Pairing of 24 active electrons in shells on a sphere's surface: quasi-spin bounds

Above one frozen level, the model keeps five levels (l=1, l=2, l=3, l=4, l=5) at ε = 0, 2, 5, 9, 14 (in model units), with room for Ω = 3, 5, 7, 9, 11 time-reversed pairs. All 24 electrons are paired (seniority 0). With p_j pairs in level j, and S₊ = Σ S_j₊ creating a pair in any state,
H = 4 p₂ + 10 p₃ + 18 p₄ + 28 p₅ − G S₊S₋, G = 0.6.
Bound the lowest energy E in this sector.

Bounds are rounded outwards (lower ones down, upper ones up), and the terms that go into them to the safe side. Gaps come from the printed numbers, unless stated otherwise.

The levels are quasi-spins 3/2, 5/2, 7/2, 9/2, 11/2, with S_j₊S_j₋ = p_j(Ω_j − p_j + 1). The Fermi sea p = (3, 5, 4, 0, 0) gives E ≤ 60 − 0.6·(3·1 + 5·1 + 4·4) = 45.6. The total quasi-spin is ≤ 35/2, so its Casimir gives S₊S₋ ≤ 12·24 = 288 and E ≥ 60 − 0.6·288 = −112.8. The state φ that attains 288 fills each level to 12/35, and has energy (12/35)·560 − 172.8 ≤ 19.2.

Schur complement. The state φ draws 12 of 35 places without replacement, so its energy variance is (12·23/34)·[12320/35 − (560/35)²] ≤ 779.3. Orthogonal to φ the quasi-spin is ≤ 33/2, so S₊S₋ ≤ 11·23 and H ≥ 60 − 0.6·253 = −91.8. The lower root of (19.2 − E)(−91.8 − E) = 779.3 gives E ≥ −98.5.

Cauchy–Schwarz. With weights w = 0.11, 0.18, 0.23, 0.24, 0.24 of sum 1, S₊S₋ ≤ Σ S_j₊S_j₋/w_j, so H ≥ Σ f_j(p_j) with convex f_j:
f₁ = −(0.6/0.11) p(4 − p), increments −16.4, −5.5, 5.5
f₂ = 4 p − (0.6/0.18) p(6 − p), increments −12.7, −6.0, 0.7, 7.3, 14.0
f₃ = 10 p − (0.6/0.23) p(8 − p), increments −8.3, −3.0, 2.2, 7.4, 12.6, 17.8, 23.0
f₄ = 18 p − (0.6/0.24) p(10 − p), increments −4.5, 0.5, 5.5, 10.5, …, 35.5
f₅ = 28 p − (0.6/0.24) p(12 − p), increments 0.5, 5.5, 10.5, 15.5, …, 50.5
The 12 smallest increments end at 5.5 (next: 5.5) and give p = (3, 3, 3, 2, 1), so E ≥ −16.37 − 18 − 9.14 − 4 + 0.5 ≥ −47.1.

Two-level pieces. Write H as a sum of four pieces, each with one step of the spectrum and a share of G, so that E is at least the sum of their minima. With q pairs above level k, a piece is tridiagonal in q, for two quasi-spins that Perron–Frobenius makes maximal.
k | piece | quasi-spins | q | lowest ≥
1 | 4 q − 0.012 S₊S₋ | 3/2, 16 | 9 to 12 | 33.34
2 | 6 q − 0.162 S₊S₋ | 4, 27/2 | 4 to 12 | −1.22
3 | 8 q − 0.24 S₊S₋ | 15/2, 10 | 0 to 12 | −29.75
4 | 10 q − 0.186 S₊S₋ | 12, 11/2 | 0 to 11 | −35.47
Piece 1 has diagonal (33.372, 37.192, 41.06, 44.976) and off-diagonal −0.012·(√690, √968, √756). Shifted by −33.34, its pivots are 0.0320, 0.747, 7.53, 12 > 0.
Summing all four, E ≥ −33.1.

Barta. No off-diagonal element of H is positive, so E is at least the least local energy Hψ/ψ of any ψ > 0. With the amplitude Π x_j^p_j on each placement of the 12 pairs, Hψ/ψ = Σ 2ε_j p_j − G[12 + (Σ p_j/x_j)(Σ (Ω_j − p_j) x_j)]. For x = 1, 0.92, 0.61, 0.42, 0.31, the five lowest of the 1,045 fillings p and the highest are
(0, 0, 0, 9, 3): 246 − 0.6·(12 + 31.11·14.35) ≥ −29.1
(3, 2, 7, 0, 0): 78 − 0.6·(12 + 16.6494·9.95) ≥ −28.6
(0, 0, 0, 8, 4): 256 − 0.6·(12 + 31.96·14.46) ≥ −28.5
(3, 5, 4, 0, 0): 60 − 0.6·(12 + 15·9.02) ≥ −28.4
(3, 3, 6, 0, 0): 72 − 0.6·(12 + 16.1·9.64) ≥ −28.4
(0, 5, 0, 0, 7): 216 − 0.6·(12 + 28.016·12.29) ≥ 2.2
So E ≥ −29.1.

The projected BCS state (S₁₊ + 0.81 S₂₊ + 0.58 S₃₊ + 0.38 S₄₊ + 0.25 S₅₊)¹²|0⟩/12! has a squared norm of about 80.8, the t¹² coefficient of (1 + t)³ (1 + 0.6561 t)⁵ (1 + 0.3364 t)⁷ (1 + 0.1444 t)⁹ (1 + 0.0625 t)¹¹. It has ⟨p⟩ ≈ 2.14, 3.09, 3.13, 2.26, 1.37 and, from unrounded values, Σ 2ε_j⟨p_j⟩ ≤ 122.8808 and ⟨S₊S₋⟩ ≥ 232.7877, so E ≤ 122.8808 − 0.6·232.7877 ≤ −16.791. Barta's least and greatest local energies Hψ/ψ for a converged ψ > 0 (1,045 components, 40 ms) give −16.834 ≤ E ≤ −16.833, with ⟨p⟩ ≈ 2.14, 3.10, 3.13, 2.26, 1.36. That upper bound is a gain of 62.433 on the sea, of which this projected state misses 0.067%.

The column G = 0.6 gives the gap from each lower bound above to −16.833, as a share of that gain. The other two use their own gains, and retuned, unrounded bounds.
method | G = 0.15 | G = 0.6 | G = 2.4 | time
Casimir | 2058% | 154% | 24% | <1 ms
Schur | 2092% | 131% | 10% | <1 ms
Cauchy–Schwarz | 396% | 48% | 22% | 70 ms
two-level pieces | 357% | 26% | 1.0% | 40 ms
Barta | 261% | 20% | 0.75% | 60 ms